# Ruling out fractional charges with products of consecutive integers: H₉⁻ as a flat ring with equal angles and spacing 1.05 Å

H₉⁻, as a flat ring with equal angles and spacing 1.05 Å. We keep all 10 electrons, in 9 atom-centred combinations of RHF/STO-6G orbitals. They are 1 = s(H1), 2 = s(H2), 3 = s(H3), 4 = s(H4), 5 = s(H5), 6 = s(H6), 7 = s(H7), 8 = s(H8), 9 = s(H9). Only h_pp and the Coulomb integrals (pp|qq) are kept, with the mean field of the other repulsion integrals included in h.

H = Σ h_pq E_pq + ½ Σ (pq|rs) (E_pq E_rs − δ_qr E_ps), where E_pq = a†_p↑ a_q↑ + a†_p↓ a_q↓. It is defined by these rounded integrals, in units of 5 millihartree, with h_pq = h_qp and (pq|rs) = (qp|rs) = (rs|pq). Any others are zero.
h11 = −509, h22 = −509, h33 = −509, h44 = −509, h55 = −509, h66 = −509, h77 = −509, h88 = −509, h99 = −509
(11|11) = 178, (11|22) = 91, (11|33) = 52, (11|44) = 39, (11|55) = 34, (11|66) = 34, (11|77) = 39, (11|88) = 52, (11|99) = 91, (22|22) = 178, (22|33) = 91, (22|44) = 52, (22|55) = 39, (22|66) = 34, (22|77) = 34, (22|88) = 39, (22|99) = 52, (33|33) = 178, (33|44) = 91, (33|55) = 52, (33|66) = 39, (33|77) = 34, (33|88) = 34, (33|99) = 39, (44|44) = 178, (44|55) = 91, (44|66) = 52, (44|77) = 39, (44|88) = 34, (44|99) = 34, (55|55) = 178, (55|66) = 91, (55|77) = 52, (55|88) = 39, (55|99) = 34, (66|66) = 178, (66|77) = 91, (66|88) = 52, (66|99) = 39, (77|77) = 178, (77|88) = 91, (77|99) = 52, (88|88) = 178, (88|99) = 91, (99|99) = 178

Proved bounds with decimals are rounded down, and the gaps between bounds come from the printed numbers. Means, estimates and other approximate numbers below are rounded one at a time, so a list of them can miss its exact total in the last digit, and one that shows as zero may just be small. The bounds and gains that are used to compare choices come from unrounded coefficients, so a proof with rounded ones can differ from them. Choices that are combined are tuned again together, so their gains do not simply add.

With no hopping, H depends only on the occupations n_p, which are 0, 1 or 2 and add up to 10:
H = Σ h_pp n_p + ½ Σ (pp|pp) n_p (n_p − 1) + Σ_{p<q} (pp|qq) n_p n_q.
Its lowest value E belongs to the best way of assigning whole electrons to the atoms' orbitals. Finding that is hard in general, and a lower bound that is to stay tight as a real molecule's bonds are pulled apart has to solve a problem of this type. The aim is to prove which assignment is best without listing them all.

## Letting the occupations be any real numbers

Eliminate n9 with the total, and complete the square in each of the others. The weights are all positive, and the constant that is left gives E ≥ −2591.12. All the squares vanish when every orbital has the same potential, as in electronegativity equalization, which happens at
n ≈ (1.11, 1.11, 1.11, 1.11, 1.11, 1.11, 1.11, 1.11, 1.11).

## A good assignment

Rounding these so as to keep their total gives the occupations 211111111, with the energy −2536. Now try moving one electron at a time.
From 211111111, the best moves change the energy by 0 for 1 → 2, 0 for 1 → 3, 0 for 1 → 4 and 0 for 1 → 5. None of them lowers it, so E ≤ −2536.

## Using that they are integers

Any sum q of occupations, with signs, is an integer, so (q − k)(q − k − 1) ≥ 0 for every integer k. Products of any two of the n_p and 2 − n_p are nonnegative too. We may subtract positive multiples of these from H, so long as its quadratic part stays positive, and complete the squares again. A product can help only if it is negative where the bound is now reached. And if the proof is to be exact, the product must be zero for the best assignment.

So in each round we use the unrounded occupations to evaluate (q − k)(q − k − 1) for every short sum q, with the k that makes it lowest, and every product of two of the n_p and 2 − n_p. Each table below has up to ten of the negative ones, picked to favour those that are short, strongly negative, and zero for our assignment. Rounding their tuned multiples can make the quadratic part negative, so we try five choices of safety margin and number of decimals, and keep the first whose bound rounds up to the highest integer.

## Round 1

With sums of up to four occupations, there are 1578 products to choose from.

| product | its value there | gain, if it alone is added (computed) |
| --- | --- | --- |
| (n1 − 1)(n1 − 2) | −0.10 | 0.7 |
| (n2 − 1)(n2 − 2) | −0.10 | 0.7 |
| (n3 − 1)(n3 − 2) | −0.10 | 0.7 |
| (n4 − 1)(n4 − 2) | −0.10 | 0.7 |
| (n5 − 1)(n5 − 2) | −0.10 | 0.7 |
| (n6 − 1)(n6 − 2) | −0.10 | 0.7 |
| (n7 − 1)(n7 − 2) | −0.10 | 0.7 |
| (n8 − 1)(n8 − 2) | −0.10 | 0.7 |
| (n9 − 1)(n9 − 2) | −0.10 | 0.7 |
| (n1 + n2 − 2)(n1 + n2 − 3) | −0.17 | 2.3 |

Each of these is zero for 211111111.

Tuning all the multiples together, and leaving out those that add little, subtract
29.7(n1 − 1)(n1 − 2) + 29.7(n2 − 1)(n2 − 2) + 29.7(n3 − 1)(n3 − 2) + 29.7(n4 − 1)(n4 − 2) + 29.7(n5 − 1)(n5 − 2) + 29.7(n6 − 1)(n6 − 2) + 29.7(n7 − 1)(n7 − 2) + 29.7(n8 − 1)(n8 − 2) + 29.7(n9 − 1)(n9 − 2)
Completing the squares exactly then gives E ≥ −2564.72.

## Round 2

With the best multiples the quadratic part becomes flat in some directions, so the bound is now reached on a whole line or plane, and what matters is a product's mean over a distribution there. The distribution that the products so far can't rule out has means and variances of about
(1.11, 1.11, 1.11, 1.11, 1.11, 1.11, 1.11, 1.11, 1.11) and (0.10, 0.10, 0.10, 0.10, 0.10, 0.10, 0.10, 0.10, 0.10).

| product | its mean there | gain, if it alone is added (computed) |
| --- | --- | --- |
| (n1 + n2 − 2)(n1 + n2 − 3) | −0.16 | 1.0 |
| (n1 + n9 − 2)(n1 + n9 − 3) | −0.16 | 1.0 |
| (n2 + n3 − 2)(n2 + n3 − 3) | −0.16 | 1.0 |
| (n3 + n4 − 2)(n3 + n4 − 3) | −0.16 | 1.0 |
| (n4 + n5 − 2)(n4 + n5 − 3) | −0.16 | 1.0 |
| (n5 + n6 − 2)(n5 + n6 − 3) | −0.16 | 1.0 |
| (n6 + n7 − 2)(n6 + n7 − 3) | −0.16 | 1.0 |
| (n7 + n8 − 2)(n7 + n8 − 3) | −0.16 | 1.0 |
| (n8 + n9 − 2)(n8 + n9 − 3) | −0.16 | 1.0 |
| (n1 + n4 + n7 − 3)(n1 + n4 + n7 − 4) | −0.22 | 1.2 |

Each of these is zero for 211111111.

Tuning all the multiples together, and leaving out those that add little, subtract in all
22.2(n1 − 1)(n1 − 2) + 22.2(n2 − 1)(n2 − 2) + 22.1(n3 − 1)(n3 − 2) + 22.2(n4 − 1)(n4 − 2) + 22.2(n5 − 1)(n5 − 2) + 22.1(n6 − 1)(n6 − 2) + 22.2(n7 − 1)(n7 − 2) + 22.2(n8 − 1)(n8 − 2) + 22.4(n9 − 1)(n9 − 2) + 17.1(n1 + n2 − 2)(n1 + n2 − 3) + 17(n1 + n9 − 2)(n1 + n9 − 3) + 17.1(n2 + n3 − 2)(n2 + n3 − 3) + 17(n3 + n4 − 2)(n3 + n4 − 3) + 17(n4 + n5 − 2)(n4 + n5 − 3) + 17(n5 + n6 − 2)(n5 + n6 − 3) + 17.1(n6 + n7 − 2)(n6 + n7 − 3) + 17.1(n7 + n8 − 2)(n7 + n8 − 3) + 17(n8 + n9 − 2)(n8 + n9 − 3)
Completing the squares exactly then gives E ≥ −2544.87.

## Round 3

With the best multiples the quadratic part becomes flat in some directions, so the bound is now reached on a whole line or plane, and what matters is a product's mean over a distribution there. The distribution that the products so far can't rule out has means and variances of about
(1.11, 1.11, 1.11, 1.11, 1.11, 1.11, 1.11, 1.11, 1.11) and (0.10, 0.10, 0.10, 0.10, 0.10, 0.10, 0.10, 0.10, 0.10).

| product | its mean there | gain, if it alone is added (computed) |
| --- | --- | --- |
| (n1 + n3 − 2)(n1 + n3 − 3) | −0.12 | 0.1 |
| (n1 + n8 − 2)(n1 + n8 − 3) | −0.12 | 0.1 |
| (n2 + n4 − 2)(n2 + n4 − 3) | −0.12 | 0.1 |
| (n2 + n9 − 2)(n2 + n9 − 3) | −0.12 | 0.1 |
| (n3 + n5 − 2)(n3 + n5 − 3) | −0.12 | 0.1 |
| (n4 + n6 − 2)(n4 + n6 − 3) | −0.12 | 0.1 |
| (n5 + n7 − 2)(n5 + n7 − 3) | −0.12 | 0.1 |
| (n6 + n8 − 2)(n6 + n8 − 3) | −0.12 | 0.1 |
| (n7 + n9 − 2)(n7 + n9 − 3) | −0.12 | 0.1 |
| (n1 + n3 + n5 − 3)(n1 + n3 + n5 − 4) | −0.18 | 0.3 |

Each of these is zero for 211111111.

Tuning all the multiples together, and leaving out those that add little, subtract in all
26.2(n1 + n2 − 2)(n1 + n2 − 3) + 26.2(n1 + n9 − 2)(n1 + n9 − 3) + 26.2(n2 + n3 − 2)(n2 + n3 − 3) + 26.2(n3 + n4 − 2)(n3 + n4 − 3) + 26.2(n4 + n5 − 2)(n4 + n5 − 3) + 26.2(n5 + n6 − 2)(n5 + n6 − 3) + 26.2(n6 + n7 − 2)(n6 + n7 − 3) + 26.2(n7 + n8 − 2)(n7 + n8 − 3) + 26.2(n8 + n9 − 2)(n8 + n9 − 3) + 7.5(n1 + n3 − 2)(n1 + n3 − 3) + 7.5(n1 + n8 − 2)(n1 + n8 − 3) + 7.5(n2 + n4 − 2)(n2 + n4 − 3) + 7.5(n2 + n9 − 2)(n2 + n9 − 3) + 7.5(n3 + n5 − 2)(n3 + n5 − 3) + 7.5(n4 + n6 − 2)(n4 + n6 − 3) + 7.5(n5 + n7 − 2)(n5 + n7 − 3) + 7.5(n6 + n8 − 2)(n6 + n8 − 3) + 7.5(n7 + n9 − 2)(n7 + n9 − 3)
Completing the squares exactly then gives E ≥ −2538.69.

## Round 4

With the best multiples the quadratic part becomes flat in some directions, so the bound is now reached on a whole line or plane, and what matters is a product's mean over a distribution there. The distribution that the products so far can't rule out has means and variances of about
(1.11, 1.11, 1.11, 1.11, 1.11, 1.11, 1.11, 1.11, 1.11) and (0.12, 0.12, 0.12, 0.12, 0.12, 0.12, 0.12, 0.12, 0.12).

| product | its mean there | gain, if it alone is added (computed) |
| --- | --- | --- |
| (n1 + n4 + n7 − 3)(n1 + n4 + n7 − 4) | −0.22 | 0.5 |
| (n2 + n5 + n8 − 3)(n2 + n5 + n8 − 4) | −0.22 | 0.5 |
| (n3 + n6 + n9 − 3)(n3 + n6 + n9 − 4) | −0.22 | 0.5 |
| (n1 + n2 + n3 + n4 − 4)(n1 + n2 + n3 + n4 − 5) | −0.21 | 0.2 |
| (n1 + n2 + n3 + n9 − 4)(n1 + n2 + n3 + n9 − 5) | −0.21 | 0.2 |
| (n1 + n2 + n8 + n9 − 4)(n1 + n2 + n8 + n9 − 5) | −0.21 | 0.2 |
| (n1 + n7 + n8 + n9 − 4)(n1 + n7 + n8 + n9 − 5) | −0.21 | 0.2 |
| (n2 + n3 + n4 + n5 − 4)(n2 + n3 + n4 + n5 − 5) | −0.21 | 0.2 |
| (n3 + n4 + n5 + n6 − 4)(n3 + n4 + n5 + n6 − 5) | −0.21 | 0.2 |
| (n4 + n5 + n6 + n7 − 4)(n4 + n5 + n6 + n7 − 5) | −0.21 | 0.2 |

Each of these is zero for 211111111.

Tuning all the multiples together, and leaving out those that add little, subtract in all
26(n1 + n2 − 2)(n1 + n2 − 3) + 26(n1 + n9 − 2)(n1 + n9 − 3) + 25.6(n2 + n3 − 2)(n2 + n3 − 3) + 25.9(n3 + n4 − 2)(n3 + n4 − 3) + 25.6(n4 + n5 − 2)(n4 + n5 − 3) + 25.9(n5 + n6 − 2)(n5 + n6 − 3) + 26.3(n6 + n7 − 2)(n6 + n7 − 3) + 26.2(n7 + n8 − 2)(n7 + n8 − 3) + 26.1(n8 + n9 − 2)(n8 + n9 − 3) + 7.2(n1 + n3 − 2)(n1 + n3 − 3) + 7.2(n1 + n8 − 2)(n1 + n8 − 3) + 7.3(n2 + n4 − 2)(n2 + n4 − 3) + 7.6(n2 + n9 − 2)(n2 + n9 − 3) + 7.4(n3 + n5 − 2)(n3 + n5 − 3) + 7.1(n4 + n6 − 2)(n4 + n6 − 3) + 7.4(n5 + n7 − 2)(n5 + n7 − 3) + 7.6(n6 + n8 − 2)(n6 + n8 − 3) + 7(n7 + n9 − 2)(n7 + n9 − 3) + 1.4(n1 + n4 + n7 − 3)(n1 + n4 + n7 − 4) + 1.7(n2 + n5 + n8 − 3)(n2 + n5 + n8 − 4) + 1.7(n3 + n6 + n9 − 3)(n3 + n6 + n9 − 4) + 1.7(n1 + n2 + n3 + n4 − 4)(n1 + n2 + n3 + n4 − 5) + 1.2(n1 + n2 + n3 + n9 − 4)(n1 + n2 + n3 + n9 − 5) + 0.9(n1 + n7 + n8 + n9 − 4)(n1 + n7 + n8 + n9 − 5) + 1.3(n2 + n3 + n4 + n5 − 4)(n2 + n3 + n4 + n5 − 5) + 1.3(n3 + n4 + n5 + n6 − 4)(n3 + n4 + n5 + n6 − 5) + 1.3(n4 + n5 + n6 + n7 − 4)(n4 + n5 + n6 + n7 − 5)
Completing the squares exactly then gives E ≥ −2536.43.

## Result

Every assignment has an integer energy, so the bound can be rounded up. That proves that E = −2536 exactly for this Hamiltonian, and that no assignment is better than 211111111. Letting the occupations be any real numbers made the first bound too low by about 276 millihartree.

# The same method for H₉⁻ as a flat ring with equal angles and spacing 1.55 Å

H₉⁻, as a flat ring with equal angles and spacing 1.55 Å. We keep all 10 electrons, in 9 atom-centred combinations of RHF/STO-6G orbitals. They are 1 = s(H1), 2 = s(H2), 3 = s(H3), 4 = s(H4), 5 = s(H5), 6 = s(H6), 7 = s(H7), 8 = s(H8), 9 = s(H9). Only h_pp and the Coulomb integrals (pp|qq) are kept, with the mean field of the other repulsion integrals included in h.

H = Σ h_pq E_pq + ½ Σ (pq|rs) (E_pq E_rs − δ_qr E_ps), where E_pq = a†_p↑ a_q↑ + a†_p↓ a_q↓. It is defined by these rounded integrals, in units of 5 millihartree, with h_pq = h_qp and (pq|rs) = (qp|rs) = (rs|pq). Any others are zero.
h11 = −399, h22 = −399, h33 = −399, h44 = −399, h55 = −399, h66 = −399, h77 = −399, h88 = −399, h99 = −399
(11|11) = 162, (11|22) = 66, (11|33) = 36, (11|44) = 27, (11|55) = 24, (11|66) = 24, (11|77) = 27, (11|88) = 36, (11|99) = 66, (22|22) = 162, (22|33) = 66, (22|44) = 36, (22|55) = 27, (22|66) = 24, (22|77) = 24, (22|88) = 27, (22|99) = 36, (33|33) = 162, (33|44) = 66, (33|55) = 36, (33|66) = 27, (33|77) = 24, (33|88) = 24, (33|99) = 27, (44|44) = 162, (44|55) = 66, (44|66) = 36, (44|77) = 27, (44|88) = 24, (44|99) = 24, (55|55) = 162, (55|66) = 66, (55|77) = 36, (55|88) = 27, (55|99) = 24, (66|66) = 162, (66|77) = 66, (66|88) = 36, (66|99) = 27, (77|77) = 162, (77|88) = 66, (77|99) = 36, (88|88) = 162, (88|99) = 66, (99|99) = 162

With no hopping, H depends only on the occupations n_p, which are 0, 1 or 2 and add up to 10:
H = Σ h_pp n_p + ½ Σ (pp|pp) n_p (n_p − 1) + Σ_{p<q} (pp|qq) n_p n_q.
Its lowest value E belongs to the best way of assigning whole electrons to the atoms' orbitals.

## Letting the occupations be any real numbers

Eliminate n9 with the total, and complete the square in each of the others. The weights are all positive, and the constant that is left gives E ≥ −2200.00. All the squares vanish when every orbital has the same potential, as in electronegativity equalization, which happens at
n ≈ (1.11, 1.11, 1.11, 1.11, 1.11, 1.11, 1.11, 1.11, 1.11).

## A good assignment

Rounding these so as to keep their total gives the occupations 211111111, with the energy −2145. Now try moving one electron at a time.
From 211111111, the best moves change the energy by 0 for 1 → 2, 0 for 1 → 3, 0 for 1 → 4 and 0 for 1 → 5. None of them lowers it, so E ≤ −2145.

## Round 1

With sums of up to four occupations, there are 1578 products to choose from.

| product | its value there | gain, if it alone is added (computed) |
| --- | --- | --- |
| (n1 − 1)(n1 − 2) | −0.10 | 0.7 |
| (n2 − 1)(n2 − 2) | −0.10 | 0.7 |
| (n3 − 1)(n3 − 2) | −0.10 | 0.7 |
| (n4 − 1)(n4 − 2) | −0.10 | 0.7 |
| (n5 − 1)(n5 − 2) | −0.10 | 0.7 |
| (n6 − 1)(n6 − 2) | −0.10 | 0.7 |
| (n7 − 1)(n7 − 2) | −0.10 | 0.7 |
| (n8 − 1)(n8 − 2) | −0.10 | 0.7 |
| (n9 − 1)(n9 − 2) | −0.10 | 0.7 |
| (n1 + n2 − 2)(n1 + n2 − 3) | −0.17 | 2.3 |

Each of these is zero for 211111111.

Tuning all the multiples together, and leaving out those that add little, subtract
37.2(n1 − 1)(n1 − 2) + 37.2(n2 − 1)(n2 − 2) + 37.2(n3 − 1)(n3 − 2) + 37.2(n4 − 1)(n4 − 2) + 37.2(n5 − 1)(n5 − 2) + 37.2(n6 − 1)(n6 − 2) + 37.2(n7 − 1)(n7 − 2) + 37.2(n8 − 1)(n8 − 2) + 37.2(n9 − 1)(n9 − 2)
Completing the squares exactly then gives E ≥ −2166.94.

## Round 2

With the best multiples the quadratic part becomes flat in some directions, so the bound is now reached on a whole line or plane, and what matters is a product's mean over a distribution there. The distribution that the products so far can't rule out has means and variances of about
(1.11, 1.11, 1.11, 1.11, 1.11, 1.11, 1.11, 1.11, 1.11) and (0.10, 0.10, 0.10, 0.10, 0.10, 0.10, 0.10, 0.10, 0.10).

| product | its mean there | gain, if it alone is added (computed) |
| --- | --- | --- |
| (n1 + n2 − 2)(n1 + n2 − 3) | −0.16 | 0.8 |
| (n1 + n9 − 2)(n1 + n9 − 3) | −0.16 | 0.8 |
| (n2 + n3 − 2)(n2 + n3 − 3) | −0.16 | 0.8 |
| (n3 + n4 − 2)(n3 + n4 − 3) | −0.16 | 0.8 |
| (n4 + n5 − 2)(n4 + n5 − 3) | −0.16 | 0.8 |
| (n5 + n6 − 2)(n5 + n6 − 3) | −0.16 | 0.8 |
| (n6 + n7 − 2)(n6 + n7 − 3) | −0.16 | 0.8 |
| (n7 + n8 − 2)(n7 + n8 − 3) | −0.16 | 0.8 |
| (n8 + n9 − 2)(n8 + n9 − 3) | −0.16 | 0.8 |
| (n1 + n4 + n7 − 3)(n1 + n4 + n7 − 4) | −0.22 | 0.9 |

Each of these is zero for 211111111.

Tuning all the multiples together, and leaving out those that add little, subtract in all
31.2(n1 − 1)(n1 − 2) + 31.2(n2 − 1)(n2 − 2) + 31.2(n3 − 1)(n3 − 2) + 31.2(n4 − 1)(n4 − 2) + 31.2(n5 − 1)(n5 − 2) + 31.2(n6 − 1)(n6 − 2) + 31.2(n7 − 1)(n7 − 2) + 31.2(n8 − 1)(n8 − 2) + 31.2(n9 − 1)(n9 − 2) + 13.8(n1 + n2 − 2)(n1 + n2 − 3) + 13.7(n1 + n9 − 2)(n1 + n9 − 3) + 13.7(n2 + n3 − 2)(n2 + n3 − 3) + 13.7(n3 + n4 − 2)(n3 + n4 − 3) + 13.7(n4 + n5 − 2)(n4 + n5 − 3) + 13.7(n5 + n6 − 2)(n5 + n6 − 3) + 13.7(n6 + n7 − 2)(n6 + n7 − 3) + 13.8(n7 + n8 − 2)(n7 + n8 − 3) + 13.7(n8 + n9 − 2)(n8 + n9 − 3)
Completing the squares exactly then gives E ≥ −2150.95.

## Round 3

With the best multiples the quadratic part becomes flat in some directions, so the bound is now reached on a whole line or plane, and what matters is a product's mean over a distribution there. The distribution that the products so far can't rule out has means and variances of about
(1.11, 1.11, 1.11, 1.11, 1.11, 1.11, 1.11, 1.11, 1.11) and (0.10, 0.10, 0.10, 0.10, 0.10, 0.10, 0.10, 0.10, 0.10).

| product | its mean there | gain, if it alone is added (computed) |
| --- | --- | --- |
| (n1 + n3 − 2)(n1 + n3 − 3) | −0.12 | 0.1 |
| (n1 + n8 − 2)(n1 + n8 − 3) | −0.12 | 0.1 |
| (n2 + n4 − 2)(n2 + n4 − 3) | −0.12 | 0.1 |
| (n2 + n9 − 2)(n2 + n9 − 3) | −0.12 | 0.1 |
| (n3 + n5 − 2)(n3 + n5 − 3) | −0.12 | 0.1 |
| (n4 + n6 − 2)(n4 + n6 − 3) | −0.12 | 0.1 |
| (n5 + n7 − 2)(n5 + n7 − 3) | −0.12 | 0.1 |
| (n6 + n8 − 2)(n6 + n8 − 3) | −0.12 | 0.1 |
| (n7 + n9 − 2)(n7 + n9 − 3) | −0.12 | 0.1 |
| (n1 + n3 + n5 − 3)(n1 + n3 + n5 − 4) | −0.18 | 0.2 |

Each of these is zero for 211111111.

Tuning all the multiples together, and leaving out those that add little, subtract in all
13.2(n1 − 1)(n1 − 2) + 13.1(n2 − 1)(n2 − 2) + 13.6(n3 − 1)(n3 − 2) + 13.3(n4 − 1)(n4 − 2) + 13.3(n5 − 1)(n5 − 2) + 13.6(n6 − 1)(n6 − 2) + 13.1(n7 − 1)(n7 − 2) + 13.2(n8 − 1)(n8 − 2) + 12.6(n9 − 1)(n9 − 2) + 20.9(n1 + n2 − 2)(n1 + n2 − 3) + 21.3(n1 + n9 − 2)(n1 + n9 − 3) + 20.9(n2 + n3 − 2)(n2 + n3 − 3) + 20.8(n3 + n4 − 2)(n3 + n4 − 3) + 21.2(n4 + n5 − 2)(n4 + n5 − 3) + 20.8(n5 + n6 − 2)(n5 + n6 − 3) + 20.9(n6 + n7 − 2)(n6 + n7 − 3) + 20.9(n7 + n8 − 2)(n7 + n8 − 3) + 21.3(n8 + n9 − 2)(n8 + n9 − 3) + 6.1(n1 + n3 − 2)(n1 + n3 − 3) + 5.8(n1 + n8 − 2)(n1 + n8 − 3) + 6.1(n2 + n4 − 2)(n2 + n4 − 3) + 6.2(n2 + n9 − 2)(n2 + n9 − 3) + 5.8(n3 + n5 − 2)(n3 + n5 − 3) + 5.8(n4 + n6 − 2)(n4 + n6 − 3) + 6.1(n5 + n7 − 2)(n5 + n7 − 3) + 6.1(n6 + n8 − 2)(n6 + n8 − 3) + 6.2(n7 + n9 − 2)(n7 + n9 − 3)
Completing the squares exactly then gives E ≥ −2146.23.

## Round 4

With the best multiples the quadratic part becomes flat in some directions, so the bound is now reached on a whole line or plane, and what matters is a product's mean over a distribution there. The distribution that the products so far can't rule out has means and variances of about
(1.11, 1.11, 1.11, 1.11, 1.11, 1.11, 1.11, 1.11, 1.11) and (0.10, 0.10, 0.10, 0.10, 0.10, 0.10, 0.10, 0.10, 0.10).

| product | its mean there | gain, if it alone is added (computed) |
| --- | --- | --- |
| (n1 + n4 − 2)(n1 + n4 − 3) | −0.07 | 0.0 |
| (n1 + n7 − 2)(n1 + n7 − 3) | −0.07 | 0.0 |
| (n2 + n5 − 2)(n2 + n5 − 3) | −0.07 | 0.0 |
| (n2 + n8 − 2)(n2 + n8 − 3) | −0.07 | 0.0 |
| (n3 + n6 − 2)(n3 + n6 − 3) | −0.07 | 0.0 |
| (n3 + n9 − 2)(n3 + n9 − 3) | −0.07 | 0.0 |
| (n4 + n7 − 2)(n4 + n7 − 3) | −0.07 | 0.0 |
| (n1 + n4 + n7 − 3)(n1 + n4 + n7 − 4) | −0.22 | 0.2 |
| (n2 + n5 + n8 − 3)(n2 + n5 + n8 − 4) | −0.22 | 0.2 |
| (n3 + n6 + n9 − 3)(n3 + n6 + n9 − 4) | −0.22 | 0.3 |

Each of these is zero for 211111111.

Tuning all the multiples together, and leaving out those that add little, subtract in all
11.7(n1 − 1)(n1 − 2) + 13.2(n2 − 1)(n2 − 2) + 13.2(n3 − 1)(n3 − 2) + 11.7(n4 − 1)(n4 − 2) + 13.2(n5 − 1)(n5 − 2) + 13.2(n6 − 1)(n6 − 2) + 11.7(n7 − 1)(n7 − 2) + 13.2(n8 − 1)(n8 − 2) + 13.2(n9 − 1)(n9 − 2) + 21(n1 + n2 − 2)(n1 + n2 − 3) + 21(n1 + n9 − 2)(n1 + n9 − 3) + 21(n2 + n3 − 2)(n2 + n3 − 3) + 21(n3 + n4 − 2)(n3 + n4 − 3) + 21(n4 + n5 − 2)(n4 + n5 − 3) + 21(n5 + n6 − 2)(n5 + n6 − 3) + 21(n6 + n7 − 2)(n6 + n7 − 3) + 21(n7 + n8 − 2)(n7 + n8 − 3) + 21(n8 + n9 − 2)(n8 + n9 − 3) + 6(n1 + n3 − 2)(n1 + n3 − 3) + 6(n1 + n8 − 2)(n1 + n8 − 3) + 6(n2 + n4 − 2)(n2 + n4 − 3) + 6(n2 + n9 − 2)(n2 + n9 − 3) + 6(n3 + n5 − 2)(n3 + n5 − 3) + 6(n4 + n6 − 2)(n4 + n6 − 3) + 6(n5 + n7 − 2)(n5 + n7 − 3) + 6(n6 + n8 − 2)(n6 + n8 − 3) + 6(n7 + n9 − 2)(n7 + n9 − 3) + 1.5(n1 + n4 − 2)(n1 + n4 − 3) + 1.5(n1 + n7 − 2)(n1 + n7 − 3) + 1.5(n4 + n7 − 2)(n4 + n7 − 3) + 1.5(n2 + n5 + n8 − 3)(n2 + n5 + n8 − 4) + 1.5(n3 + n6 + n9 − 3)(n3 + n6 + n9 − 4)
Completing the squares exactly then gives E ≥ −2145.27.

## Result

Every assignment has an integer energy, so the bound can be rounded up. That proves that E = −2145 exactly for this Hamiltonian, and that no assignment is better than 211111111. Letting the occupations be any real numbers made the first bound too low by about 275 millihartree.

# The same method for H₉⁻ as a flat ring with equal angles and spacing 2.35 Å

H₉⁻, as a flat ring with equal angles and spacing 2.35 Å. We keep all 10 electrons, in 9 atom-centred combinations of RHF/STO-6G orbitals. They are 1 = s(H1), 2 = s(H2), 3 = s(H3), 4 = s(H4), 5 = s(H5), 6 = s(H6), 7 = s(H7), 8 = s(H8), 9 = s(H9). Only h_pp and the Coulomb integrals (pp|qq) are kept, with the mean field of the other repulsion integrals included in h.

H = Σ h_pq E_pq + ½ Σ (pq|rs) (E_pq E_rs − δ_qr E_ps), where E_pq = a†_p↑ a_q↑ + a†_p↓ a_q↓. It is defined by these rounded integrals, in units of 5 millihartree, with h_pq = h_qp and (pq|rs) = (qp|rs) = (rs|pq). Any others are zero.
h11 = −300, h22 = −300, h33 = −300, h44 = −300, h55 = −300, h66 = −300, h77 = −300, h88 = −300, h99 = −300
(11|11) = 156, (11|22) = 45, (11|33) = 24, (11|44) = 18, (11|55) = 16, (11|66) = 16, (11|77) = 18, (11|88) = 24, (11|99) = 45, (22|22) = 156, (22|33) = 45, (22|44) = 24, (22|55) = 18, (22|66) = 16, (22|77) = 16, (22|88) = 18, (22|99) = 24, (33|33) = 156, (33|44) = 45, (33|55) = 24, (33|66) = 18, (33|77) = 16, (33|88) = 16, (33|99) = 18, (44|44) = 156, (44|55) = 45, (44|66) = 24, (44|77) = 18, (44|88) = 16, (44|99) = 16, (55|55) = 156, (55|66) = 45, (55|77) = 24, (55|88) = 18, (55|99) = 16, (66|66) = 156, (66|77) = 45, (66|88) = 24, (66|99) = 18, (77|77) = 156, (77|88) = 45, (77|99) = 24, (88|88) = 156, (88|99) = 45, (99|99) = 156

With no hopping, H depends only on the occupations n_p, which are 0, 1 or 2 and add up to 10:
H = Σ h_pp n_p + ½ Σ (pp|pp) n_p (n_p − 1) + Σ_{p<q} (pp|qq) n_p n_q.
Its lowest value E belongs to the best way of assigning whole electrons to the atoms' orbitals.

## Letting the occupations be any real numbers

Eliminate n9 with the total, and complete the square in each of the others. The weights are all positive, and the constant that is left gives E ≥ −1768.89. All the squares vanish when every orbital has the same potential, as in electronegativity equalization, which happens at
n ≈ (1.11, 1.11, 1.11, 1.11, 1.11, 1.11, 1.11, 1.11, 1.11).

## A good assignment

Rounding these so as to keep their total gives the occupations 211111111, with the energy −1711. Now try moving one electron at a time.
From 211111111, the best moves change the energy by 0 for 1 → 2, 0 for 1 → 3, 0 for 1 → 4 and 0 for 1 → 5. None of them lowers it, so E ≤ −1711.

## Round 1

With sums of up to four occupations, there are 1578 products to choose from.

| product | its value there | gain, if it alone is added (computed) |
| --- | --- | --- |
| (n1 − 1)(n1 − 2) | −0.10 | 0.8 |
| (n2 − 1)(n2 − 2) | −0.10 | 0.8 |
| (n3 − 1)(n3 − 2) | −0.10 | 0.8 |
| (n4 − 1)(n4 − 2) | −0.10 | 0.8 |
| (n5 − 1)(n5 − 2) | −0.10 | 0.8 |
| (n6 − 1)(n6 − 2) | −0.10 | 0.8 |
| (n7 − 1)(n7 − 2) | −0.10 | 0.8 |
| (n8 − 1)(n8 − 2) | −0.10 | 0.8 |
| (n9 − 1)(n9 − 2) | −0.10 | 0.8 |
| (n1 + n2 − 2)(n1 + n2 − 3) | −0.17 | 2.3 |

Each of these is zero for 211111111.

Tuning all the multiples together, and leaving out those that add little, subtract
47.8(n1 − 1)(n1 − 2) + 47.8(n2 − 1)(n2 − 2) + 47.8(n3 − 1)(n3 − 2) + 47.8(n4 − 1)(n4 − 2) + 47.8(n5 − 1)(n5 − 2) + 47.8(n6 − 1)(n6 − 2) + 47.8(n7 − 1)(n7 − 2) + 47.8(n8 − 1)(n8 − 2) + 47.8(n9 − 1)(n9 − 2)
Completing the squares exactly then gives E ≥ −1726.40.

## Round 2

With the best multiples the quadratic part becomes flat in some directions, so the bound is now reached on a whole line or plane, and what matters is a product's mean over a distribution there. The distribution that the products so far can't rule out has means and variances of about
(1.11, 1.11, 1.11, 1.11, 1.11, 1.11, 1.11, 1.11, 1.11) and (0.10, 0.10, 0.10, 0.10, 0.10, 0.10, 0.10, 0.10, 0.10).

| product | its mean there | gain, if it alone is added (computed) |
| --- | --- | --- |
| (n1 + n2 − 2)(n1 + n2 − 3) | −0.16 | 0.6 |
| (n1 + n9 − 2)(n1 + n9 − 3) | −0.16 | 0.6 |
| (n2 + n3 − 2)(n2 + n3 − 3) | −0.16 | 0.6 |
| (n3 + n4 − 2)(n3 + n4 − 3) | −0.16 | 0.6 |
| (n4 + n5 − 2)(n4 + n5 − 3) | −0.16 | 0.6 |
| (n5 + n6 − 2)(n5 + n6 − 3) | −0.16 | 0.6 |
| (n6 + n7 − 2)(n6 + n7 − 3) | −0.16 | 0.6 |
| (n7 + n8 − 2)(n7 + n8 − 3) | −0.16 | 0.6 |
| (n8 + n9 − 2)(n8 + n9 − 3) | −0.16 | 0.6 |
| (n1 + n4 + n7 − 3)(n1 + n4 + n7 − 4) | −0.22 | 0.7 |

Each of these is zero for 211111111.

Tuning all the multiples together, and leaving out those that add little, subtract in all
43(n1 − 1)(n1 − 2) + 43(n2 − 1)(n2 − 2) + 43(n3 − 1)(n3 − 2) + 43(n4 − 1)(n4 − 2) + 43(n5 − 1)(n5 − 2) + 43(n6 − 1)(n6 − 2) + 43(n7 − 1)(n7 − 2) + 43(n8 − 1)(n8 − 2) + 43(n9 − 1)(n9 − 2) + 10(n1 + n2 − 2)(n1 + n2 − 3) + 10(n1 + n9 − 2)(n1 + n9 − 3) + 10(n2 + n3 − 2)(n2 + n3 − 3) + 9(n3 + n4 − 2)(n3 + n4 − 3) + 10(n4 + n5 − 2)(n4 + n5 − 3) + 9(n5 + n6 − 2)(n5 + n6 − 3) + 10(n6 + n7 − 2)(n6 + n7 − 3) + 10(n7 + n8 − 2)(n7 + n8 − 3) + 10(n8 + n9 − 2)(n8 + n9 − 3)
Completing the squares exactly then gives E ≥ −1715.54.

## Round 3

With the best multiples the quadratic part becomes flat in some directions, so the bound is now reached on a whole line or plane, and what matters is a product's mean over a distribution there. The distribution that the products so far can't rule out has means and variances of about
(1.11, 1.11, 1.11, 1.11, 1.11, 1.11, 1.11, 1.11, 1.11) and (0.10, 0.10, 0.10, 0.10, 0.10, 0.10, 0.10, 0.10, 0.10).

| product | its mean there | gain, if it alone is added (computed) |
| --- | --- | --- |
| (n1 + n3 − 2)(n1 + n3 − 3) | −0.12 | 0.1 |
| (n1 + n8 − 2)(n1 + n8 − 3) | −0.12 | 0.1 |
| (n2 + n4 − 2)(n2 + n4 − 3) | −0.12 | 0.1 |
| (n2 + n9 − 2)(n2 + n9 − 3) | −0.12 | 0.1 |
| (n3 + n5 − 2)(n3 + n5 − 3) | −0.12 | 0.1 |
| (n4 + n6 − 2)(n4 + n6 − 3) | −0.12 | 0.1 |
| (n5 + n7 − 2)(n5 + n7 − 3) | −0.12 | 0.1 |
| (n6 + n8 − 2)(n6 + n8 − 3) | −0.12 | 0.1 |
| (n7 + n9 − 2)(n7 + n9 − 3) | −0.12 | 0.1 |
| (n1 + n3 + n5 − 3)(n1 + n3 + n5 − 4) | −0.18 | 0.2 |

Each of these is zero for 211111111.

Tuning all the multiples together, and leaving out those that add little, subtract in all
31.7(n1 − 1)(n1 − 2) + 31.6(n2 − 1)(n2 − 2) + 32.1(n3 − 1)(n3 − 2) + 31.8(n4 − 1)(n4 − 2) + 31.8(n5 − 1)(n5 − 2) + 32.1(n6 − 1)(n6 − 2) + 31.6(n7 − 1)(n7 − 2) + 31.7(n8 − 1)(n8 − 2) + 31.1(n9 − 1)(n9 − 2) + 14.4(n1 + n2 − 2)(n1 + n2 − 3) + 14.7(n1 + n9 − 2)(n1 + n9 − 3) + 14.5(n2 + n3 − 2)(n2 + n3 − 3) + 14.3(n3 + n4 − 2)(n3 + n4 − 3) + 14.6(n4 + n5 − 2)(n4 + n5 − 3) + 14.3(n5 + n6 − 2)(n5 + n6 − 3) + 14.5(n6 + n7 − 2)(n6 + n7 − 3) + 14.4(n7 + n8 − 2)(n7 + n8 − 3) + 14.7(n8 + n9 − 2)(n8 + n9 − 3) + 4(n1 + n3 − 2)(n1 + n3 − 3) + 3.8(n1 + n8 − 2)(n1 + n8 − 3) + 4.1(n2 + n4 − 2)(n2 + n4 − 3) + 4.2(n2 + n9 − 2)(n2 + n9 − 3) + 3.8(n3 + n5 − 2)(n3 + n5 − 3) + 3.8(n4 + n6 − 2)(n4 + n6 − 3) + 4.1(n5 + n7 − 2)(n5 + n7 − 3) + 4(n6 + n8 − 2)(n6 + n8 − 3) + 4.2(n7 + n9 − 2)(n7 + n9 − 3)
Completing the squares exactly then gives E ≥ −1711.96.

## Result

Every assignment has an integer energy, so the bound can be rounded up. That proves that E = −1711 exactly for this Hamiltonian, and that no assignment is better than 211111111. Letting the occupations be any real numbers made the first bound too low by about 289 millihartree.